Extending a lower bound as orbitals are added: one Na–C σ bond and three empty orbitals of methylsodium

Methylsodium (CH₃Na, SMILES [Na]C). Its heavy atoms lie along y. Bond lengths in Å: Na–C 2.33. We keep 2 electrons in 6 localized RHF/6-31G* orbitals, and freeze the other 18. Filled in the mean field: 1 = σ(Na–C). Empty: 2 = σ*(Na–C), 3 = outer σ(Na–C), 4 = sp(Na), 5 = px(Na), 6 = pz(Na). Outer orbitals lie beyond the valence shells.

Let a_p and b_p remove an up and a down electron from orbital p, and E_pq = a_p†a_q + b_p†b_q. Then H = Σ h_pq E_pq + ½ Σ (pq|rs) (E_pq E_rs − δ_qr E_ps) is defined by these rounded integrals, with h_pq = h_qp and (pq|rs) = (qp|rs) = (rs|pq). Any others are set to zero. That can drop small repulsion integrals. With that and the rounding, this H is only a model of the active space. Energies are in millihartree.
h11 = −781, h22 = −367, h33 = 14, h44 = −244, h55 = −273, h66 = −273, h12 = 110, h13 = −84, h14 = 30, h23 = 33, h24 = −48, h34 = 6
(11|11) = 492, (11|22) = 300, (11|33) = 403, (11|44) = 154, (11|55) = 174, (11|66) = 174, (22|22) = 234, (22|33) = 262, (22|44) = 156, (22|55) = 172, (22|66) = 172, (33|33) = 356, (33|44) = 139, (33|55) = 157, (33|66) = 157, (44|44) = 195, (44|55) = 155, (44|66) = 155, (55|55) = 173, (55|66) = 153, (66|66) = 173
(12|12) = 68, (13|13) = 77, (23|23) = 64, (24|24) = 11, (25|25) = 30, (26|26) = 30, (45|45) = 13, (46|46) = 13, (56|56) = 10
(11|12) = −110, (11|13) = 84, (11|14) = −30, (11|23) = −137, (11|24) = −10, (11|34) = 23, (22|12) = −36, (22|13) = 36, (22|14) = −12, (22|23) = −64, (22|34) = 16, (33|12) = −94, (33|13) = 83, (33|14) = −21, (33|23) = −114, (33|24) = −10, (33|34) = 15, (44|12) = 10, (44|14) = 8, (44|23) = −9, (44|24) = 22, (44|34) = 16, (55|12) = 10, (55|23) = −14, (55|24) = 11, (55|34) = 13, (66|12) = 10, (66|23) = −14, (66|24) = 11, (66|34) = 13
(12|13) = −61, (12|23) = 51, (12|24) = 8, (13|23) = −52, (14|23) = 9, (15|25) = 13, (16|26) = 13, (23|34) = −8

We have numbered the empty orbitals roughly in order of falling occupation, from a preliminary diagonalization of the whole active space. We begin with orbitals 1 to 4, dropping every term of H that has another, and then bring back the others one at a time. H, E₀, the operators and the sums over orbitals always refer to the orbitals kept so far.

E₀ is the lowest energy of this finite-basis H for 2 electrons with total spin 0. ⟨H⟩ is linear in the moments γ_pq = ⟨E_pq⟩ and Γ(pq|rs) = ⟨E_pq E_rs⟩ − δ_qr γ_ps, the spin-free one- and two-electron reduced density matrices (RDMs). As H is real, we can take the state to be real, with γ_pq = γ_qp and Γ(pq|rs) = Γ(rs|pq) = Γ(qp|sr). Minimizing ⟨H⟩ over all values of the moments that meet a chosen set of necessary conditions is a semidefinite program, and gives a lower bound (the variational 2-RDM method, or bootstrap).

Our operators are the excitations E_pq, the triplet excitations M_pq = √6 b_p†a_q, the singlet pairs S_pq = b_q a_p + b_p a_q, the triplet pairs T_pq = √6 a_q a_p, the hole pairs S† and T†, and c_p = √2 a_p and c†. The square roots only clear fractions. Averaging a state over all directions of its spin leaves γ and Γ unchanged, so we always do so, for trial states too. Then γ and Γ determine the averages of our operators' products. Normal ordering gives
⟨E_pq†E_rs⟩ = δ_pr γ_qs + Γ(qp|rs)
⟨M_pq†M_rs⟩ = 3δ_pr γ_qs − Γ(qp|rs) − 2Γ(qs|rp)
⟨S_pq†S_rs⟩ = Γ(pr|qs) + Γ(ps|qr)

The N-representability conditions that we impose are:
- Sum rules, two for the number of electrons and one for the total spin: Σ γ_pp = 2, Σ_r Γ(pq|rr) = γ_pq and Σ_r Γ(pr|rq) = γ_pq.
- Box bounds: 0 ≤ γ_pp ≤ 2, 0 ≤ Γ(pp|qq) ≤ 4, and any other γ is within ±1 and Γ within ±2.
- ⟨A†A⟩ ≥ 0 for each single operator A above.
- The square O†O has ⟨O†O⟩ ≥ 0 for every real combination O of the operators in a chosen basis, so that their moment matrix ⟨A†B⟩ is positive semidefinite. It has a block for each type of operator, and the constant 1 counts as type E. Complete blocks give the P (S, T), Q (S†, T†) and G (E, M) conditions. With only two electrons, P alone would already be exact.

This H is small enough to diagonalize, so we do that first. To make a trial state, we take the main kets of the exact lowest state, and optimize and round their amplitudes. This trial state, which we don't normalize, gives an upper bound. In its kets, pq creates the singlet pair a_p†b_q† + a_q†b_p†, and pp creates a_p†b_p†.
ψ = 100|11⟩ − 12|22⟩ + 5|23⟩ + 4|12⟩ − 4|33⟩ + 2|13⟩ + 2|14⟩ − 2|24⟩
Its energy is U ≈ −1087.545, and its correlation energy, counted from its first ket, is 17.5. The orbitals hold 1.95, 0.04, 0.01 and 0.00 electrons. By the gap we mean U minus the lower bound, and by a gain or loss a rise or fall of the lower bound. We also solve with complete blocks beforehand, and use that bound and E₀ to judge our progress and decide when to stop.

We start with an empty basis. The bound is then −5202.

At each step we look for single operators or small groups that would rule out the current minimizer, and shortlist them, mainly by cheap estimates that use ψ. We try each candidate by solving again, and keep the one that raises the bound most per operator. Those that we show or work through are picked afterwards: the winner, and a sample that favours large gains and violations. Choices are made before rounding, and ties or very near ties are broken arbitrarily. Gains, losses and computed bounds follow from the rounded gaps, so a very small gain or loss shows as zero. Moments, matrix entries, weights and other diagnostics are each rounded from unrounded values, so they can disagree in the last digits, or show as zero when small. Numbers are computed in floating point unless they are called proved. Proved bounds are rounded outwards, and the windows between them come from the printed numbers, as do percentages. By the minimizer we mean the optimal moments, taken near their analytic centre if they aren't unique.

In tables, O combines the new operators, and perhaps some already in the basis, so that its square has a negative average at the minimizer.

Steps 1 to 18, showing only what we keep:
step | gap | add | O | ⟨O†O⟩ | in ψ | gain
1 | 4114 | E12, E13, E32, E44 | E12 − E13 + 0.9 E32 + 0.9 E44 | −24 | 0.1 | 1508
2 | 2606 | E22 | E12 + E22 | −4.0 | 0.09 | 654
3 | 1952 | E21 | E21 + 0.8 E12 + 0.8 E22 | −5.2 | 1.7 | 508
4 | 1444 | E23 | E13 − E23 | −4.0 | 0.02 | 344
5 | 1100 | E14 | E12 − E14 | −5.8 | 0.03 | 301
6 | 799 | E24 | E23 + E24 | −5.9 | 0.01 | 221
7 | 578 | E34 | E32 − E34 | −5.3 | 0.03 | 262
8 | 316 | E31 | E13 + 0.8 E31 | −2.5 | 1.1 | 181
9 | 135.3 | E11 | E11 + 0.8 E13 − 0.7 E14 | −4.8 | 3.9 | 73.7
10 | 61.6 | E42 | E24 + E42 | −3.7 | 0.04 | 25.1
11 | 36.5 | E43 | E43 − 0.8 E42 | −0.34 | 0.055 | 8.8
12 | 27.71 | 1 | E13 + 0.7 E24 + 0.6 E11 − 1.1 | −0.41 | 0.047 | 5.88
13 | 21.83 | S11†, S14†, S22† | S11† − 0.6 S14† + 0.2 S22† | −0.58 | 0.070 | 8.79
14 | 13.04 | S12†, S23† | S11† − 0.7 S12† − 0.2 S23† | −0.19 | 0.061 | 4.65
15 | 8.39 | S33† | S11† − 0.13 S23† + 0.1 S22† + 0.1 S33† | −0.022 | 0.021 | 1.92
16 | 6.47 | T12, T13 | T12 − T13 | −0.091 | 0 | 1.78
17 | 4.69 | E41 | E13 − 0.7 E12 − 0.15 E21 + 0.1 E31 − 0.1 E41 | −0.015 | 0.017 | 0.63
18 | 4.06 | S11, S23, S33 | S33 − 0.9 S23 + 0.1 S11 | −0.068 | 0.0009 | 2.03

With 27 operators added, the gap is 2.028. We stop here to keep the program small. We try removing each operator in turn, but drop none.

The sum-of-squares certificate for the conditions that we chose, rounded to rational numbers and verified in exact arithmetic, proves E₀ ≥ −1089.574.

With the trial state, we have proved −1089.574 ≤ E₀ ≤ −1087.545, a window of 2.029, or 12% of ψ's correlation energy. Our earlier diagonalization gave E₀ ≈ −1087.664, so the lower bound is off by 1.910 and the upper by 0.119.

Now bring back orbital 5, px(Na). That can lower E₀, so the last lower bound need not hold.

As before, we first diagonalize H, solve with complete blocks, and make a trial state:
ψ = 500|11⟩ − 61|22⟩ + 26|23⟩ + 19|12⟩ − 19|33⟩ + 12|14⟩ − 9|24⟩ + 8|13⟩ + 3|34⟩
Its energy is U ≈ −1087.656, and its correlation energy, counted from its first ket, is 17.7. The orbitals hold 1.95, 0.04, 0.01, 0.00 and 0.00 electrons.

With the basis that we have, the bound is −2161.

The dual solution is a certificate: it writes ⟨H⟩ as the bound plus nonnegative terms, such as weighted squares. A term's slack is its value in ψ, so the slacks add up to the gap and show where the bound, or ψ, falls short. In a tight certificate, an operator's square can therefore have a large weight only if the operator nearly annihilates ψ. A certificate's split into squares isn't unique, so squares that we quote in different places can come from different splits.

No operator in the basis acts on the new orbital yet. So for as long as box bounds account for over 30% of the gap, we try whole classes of operators that do, and keep the class that gains most per operator if it closes at least a fifth of the gap. The gap is 1073.
Terms with most slack, taking at most one from each block: 180(2 − Γ(12|33)) has 360; 139(2 + Γ(13|33)) has 279.
The off-diagonal moments that lower the minimizer's energy most, relative to ψ, are Γ(12|33) = 2 (0.00 in ψ; coefficient −188 in ⟨H⟩, counting every term with this moment), Γ(13|33) = −2 (0.00 in ψ; coefficient 166 in ⟨H⟩) and Γ(14|33) = 2 (0.00 in ψ; coefficient −42 in ⟨H⟩).
add | gain
E15, E25, E35, E45 | 269
E15, E25, E35, E45, E51, E52, E53, E54, E55 | 1070
E51, E52, E53, E54 | 172
M15, M25, M35, M45 | 753
M15, M25, M35, M45, M51, M52, M53, M54, M55 | 1005
M51, M52, M53, M54 | 487
S15, S25, S35, S45, S55 | 805
S15†, S25†, S35†, S45†, S55† | 511
T15, T25, T35, T45 | 322
T15†, T25†, T35†, T45† | 16
We keep M15, M25, M35 and M45.

The gap is 320.
Terms with most slack: 31(2 − Γ(12|33)) has 62; 30(2 + Γ(25|25)) has 60; 26(2 + Γ(15|25)) has 52.
add | gain
E15, E25, E35, E45 | 0
E15, E25, E35, E45, E51, E52, E53, E54, E55 | 317
E51, E52, E53, E54 | 23
M51, M52, M53, M54 | 252
M51, M52, M53, M54, M55 | 252
S15, S25, S35, S45, S55 | 126
S15†, S25†, S35†, S45†, S55† | 140
T15, T25, T35, T45 | 177
T15†, T25†, T35†, T45† | 59
We keep M51, M52, M53 and M54.

Step 1. The gap is 68.1. We try 22 candidates.
Terms with most slack: the square of E22 + 0.98 E44 + 0.97 E12 − 0.77 E13 + … with weight 37 has 25; the square of S33 − 0.45 S23 + 0.27 S11 with weight 53 has 9.
As a check, we then solve for each operator not yet in block E, with these gains: E15 → 0.0; E25 → 0.0; E33 → 62.2; E35 → 0.0; E45 → 0.0; E51 → 0.0; E52 → 0.0; E53 → 0.0; E54 → 0.0; E55 → 62.2.
And for each not yet in block S: S12 → 1.1; S13 → 50.6; S14 → 0.2; S15 → 0.0; S22 → 6.5; S24 → 10.2; S25 → 0.0; S34 → 10.4; S35 → 0.0; S44 → 1.4; S45 → 0.0; S55 → 0.7.
And for each not yet in block S†: S13† → 0.0; S15† → 0.0; S24† → 0.7; S25† → 0.0; S34† → 0.0; S35† → 0.0; S44† → 0.0; S45† → 0.0; S55† → 0.0.
And for each not yet in block T: T14 → 5.6; T15 → 0.0; T23 → 49.2; T24 → 8.5; T25 → 0.0; T34 → 6.9; T35 → 0.0; T45 → 0.0.
The best of these is also the best of our candidates. We keep E33, which counts the electrons in outer σ(Na–C).

Step 2. The gap is 5.87. We try 22 candidates, and show 9.
(a) The minimizer has Γ(25|54) = 0.12 (0.00 in ψ; coefficient 0 in ⟨H⟩), γ24 = 0.06 (0.01 in ψ; coefficient −96 in ⟨H⟩), γ22 = 0.07, γ44 = 0.05, Γ(25|52) = 0 and Γ(45|54) = 0. For O = E54 − 0.9 E52,
⟨O†O⟩ = [γ44 + Γ(45|54)] + 0.81[γ22 + Γ(25|52)] − 1.8[γ24 + Γ(25|54)] = 0.05 + 0.06 − 0.32 = −0.21, against 0.020 in ψ.
Adding E52 and E54 gains 2.13, though neither helps alone.
(b) The minimizer has Γ(23|42) = 0.017 (−0.002 in ψ; coefficient 0 in ⟨H⟩), Γ(22|34) = 0.007 (−0.002 in ψ; coefficient 32 in ⟨H⟩), Γ(22|33) = 0.005, Γ(22|44) = 0.004, Γ(23|32) = 0.005 and Γ(24|42) = 0.004. For O = S23 − S24,
⟨O†O⟩ = [Γ(22|33) + Γ(23|32)] + [Γ(22|44) + Γ(24|42)] − 2[Γ(22|34) + Γ(23|42)] = 0.010 + 0.008 − 0.048 = −0.030, against 0.019 in ψ.
Adding S24 gains 0.36.
(c) The minimizer has γ24 = 0.056 (0.01 in ψ; coefficient −96 in ⟨H⟩), Γ(22|24) = −0.037 (0.00 in ψ; coefficient 0 in ⟨H⟩) and Γ(22|22) = 0.03. For O = M22 − M24,
⟨O†O⟩ = [3γ22 − 3Γ(22|22)] + [3γ44 − 2Γ(22|44) − Γ(24|42)] − 2[3γ24 − 3Γ(22|24)] = 0.12 + 0.14 − 0.56 = −0.30, against 0.015 in ψ.
Adding M22 and M24 gains 1.73, though neither helps alone.
Gains from other candidates: S12 → 0.28; S14 → 0.45; S22 → 0.96; S34 → 0.24; T14 → 3.05; T34 → 0.37.
We keep T14, which takes a triplet pair from σ(Na–C) and sp(Na). The new certificate has T14 in the square of T14 + 0.007 T13 + …, with weight 765, and its cross terms with T14 supply 11 of the coefficient 46 of Γ(11|34) in ⟨H⟩.

Steps 3 to 10, showing only what we keep:
step | gap | add | O | ⟨O†O⟩ | in ψ | gain
3 | 2.815 | T23 | T12 + T23 | −0.026 | 0 | 0.622
4 | 2.193 | T24 | T14 + T24 | −0.019 | 0 | 0.331
5 | 1.862 | S13 | S13 + 0.7 S33 | −0.0056 | 0.00044 | 0.324
6 | 1.538 | S22 | S22 + 0.8 S33 + 0.2 S11 | −0.056 | 0.0088 | 0.371
7 | 1.167 | S55 | S22 + 0.9 S55 + 0.14 S11 | −0.040 | 0.0013 | 0.331
8 | 0.836 | S34 | S34 + 0.8 S22 + 0.1 S11 | −0.014 | 0.0003 | 0.197
9 | 0.639 | S24 | S24 + 0.6 S22 + 0.1 S11 | −0.013 | 0.0003 | 0.210
10 | 0.429 | S12 | S24 + 0.7 S12 | −0.0049 | 0.00029 | 0.188

With 18 operators added, the gap is 0.241. We stop here, and accept this gap against the 0.018 that complete blocks would leave. We try removing each operator in turn, and drop M52, which adds little. The gap is then 0.242.

The sum-of-squares certificate for the conditions that we chose, rounded to rational numbers and verified in exact arithmetic, proves E₀ ≥ −1087.899.

With the trial state, we have proved −1087.899 ≤ E₀ ≤ −1087.656, a window of 0.243, or 1.4% of ψ's correlation energy. Our earlier diagonalization gave E₀ ≈ −1087.674, so the lower bound is off by 0.225 and the upper by 0.018.

Now bring back orbital 6, pz(Na).

As before, we first diagonalize H, solve with complete blocks, and make a trial state:
ψ = 500|11⟩ − 61|22⟩ + 26|23⟩ + 19|12⟩ − 19|33⟩ + 12|14⟩ − 9|24⟩ + 8|13⟩ + 3|34⟩
Its energy is U ≈ −1087.656, and its correlation energy, counted from its first ket, is 17.7. The orbitals hold 1.95, 0.04, 0.01, 0.00, 0.00 and 0.00 electrons.

With the basis that we have, the bound is −1246.1.

The gap is 158.4.
Slack in each block or other part of the certificate, leaving out any that rounds to zero: box bounds 158.
Off the diagonal, the energy is lowered most by Γ(26|26) = −2 (0.00 in ψ; coefficient 30 in ⟨H⟩), Γ(16|26) = −2 (0.00 in ψ; coefficient 26 in ⟨H⟩), Γ(46|46) = −2 (0.00 in ψ; coefficient 13 in ⟨H⟩) and Γ(56|56) = −2 (0.00 in ψ; coefficient 10 in ⟨H⟩).
add | gain
E16, E26, E36, E46, E56 | 0.0
E16, E26, E36, E46, E56, E61, E62, E63, E64, E65, E66 | 157.9
E61, E62, E63, E64, E65 | 0.0
M16, M26, M36, M46, M56 | 0.2
M16, M26, M36, M46, M56, M61, M62, M63, M64, M65, M66 | 157.9
M61, M62, M63, M64, M65 | 0.0
S16, S26, S36, S46, S56, S66 | 132.0
S16†, S26†, S36†, S46†, S56†, S66† | 52.9
T16, T26, T36, T46, T56 | 0.0
T16†, T26†, T36†, T46†, T56† | 0.0
We keep S16, S26, S36, S46, S56 and S66.

The gap is 26.41.
Slack by part: box bounds 26.0, E 0.2, S 0.1, S† 0.1.
Terms with most slack: 13(2 + Γ(46|46)) has 26.
Off the diagonal, the energy is lowered most by Γ(46|46) = −2 (0.00 in ψ; coefficient 13 in ⟨H⟩) and Γ(11|14) = 0.066 (0.047 in ψ; coefficient −60 in ⟨H⟩).
add | gain
E16, E26, E36, E46, E56 | 0.15
E16, E26, E36, E46, E56, E61, E62, E63, E64, E65, E66 | 26.15
E61, E62, E63, E64, E65 | 0.00
M16, M26, M36, M46, M56 | 0.13
M16, M26, M36, M46, M56, M61, M62, M63, M64, M65, M66 | 26.15
M61, M62, M63, M64, M65 | 0.00
S16†, S26†, S36†, S46†, S56†, S66† | 0.00
T16, T26, T36, T46, T56 | 0.15
T16†, T26†, T36†, T46†, T56† | 0.00
We keep E16, E26, E36, E46, E56, E61, E62, E63, E64, E65 and E66.

With 17 operators added, the gap is 0.261. We stop here, and accept this gap against the 0.028 that complete blocks would leave. We try removing each operator in turn, and drop E56, E61, E63, E65, S46 and S56, which add little. The gap is then 0.266.

The sum-of-squares certificate for the conditions that we chose, rounded to rational numbers and verified in exact arithmetic, proves E₀ ≥ −1087.923. These are some of its main squares:
weight | operator | slack
328 | E13 − 0.33 E12 + 0.2 E33 − 0.35 + … | 0.011
162 | S23 + 0.1 S12 − 0.06 S11 + 0.05 S13 + … | 0.0005
127 | S33 + 0.24 S22 − 0.2 S12 − 0.15 S24 + … | 0.002
91 | E23 + 0.86 E12 − 0.4 E33 + 0.37 E22 + … | 0.040
34 | E14 − 0.91 E33 − 0.91 E22 + 1.65 + … | 0.067
Since E13 takes an electron from the nearly empty outer σ(Na–C), it nearly annihilates ψ, and its square averages to only 0.0091 there.
To see why S23 and S11 go together, note that S23|23⟩ = S11|11⟩. These kets have amplitudes 26 and 500 in ψ, so they cancel in S23 − 0.052 S11. Its square averages to 0 in ψ, against 0.011 for S23 alone.
Since S33 takes an electron from the nearly empty outer σ(Na–C), it nearly annihilates ψ, and its square averages to only 0.0056 there.

With the trial state, we have proved −1087.923 ≤ E₀ ≤ −1087.656, a window of 0.267, or 1.5% of ψ's correlation energy. Our earlier diagonalization gave E₀ ≈ −1087.684, so the lower bound is off by 0.239 and the upper by 0.028.

Here is a summary, with the gaps that complete blocks would leave, alone and with the T1 and T2 conditions (⟨O†O + OO†⟩ ≥ 0 for every cubic O):
orbitals | operators kept | gap | with P, Q and G | with T1 and T2 too
4 | 27 | 2.028 | 0.119 | 0.119
5 | 44 | 0.242 | 0.018 | 0.018
6 | 55 | 0.266 | 0.028 | 0.028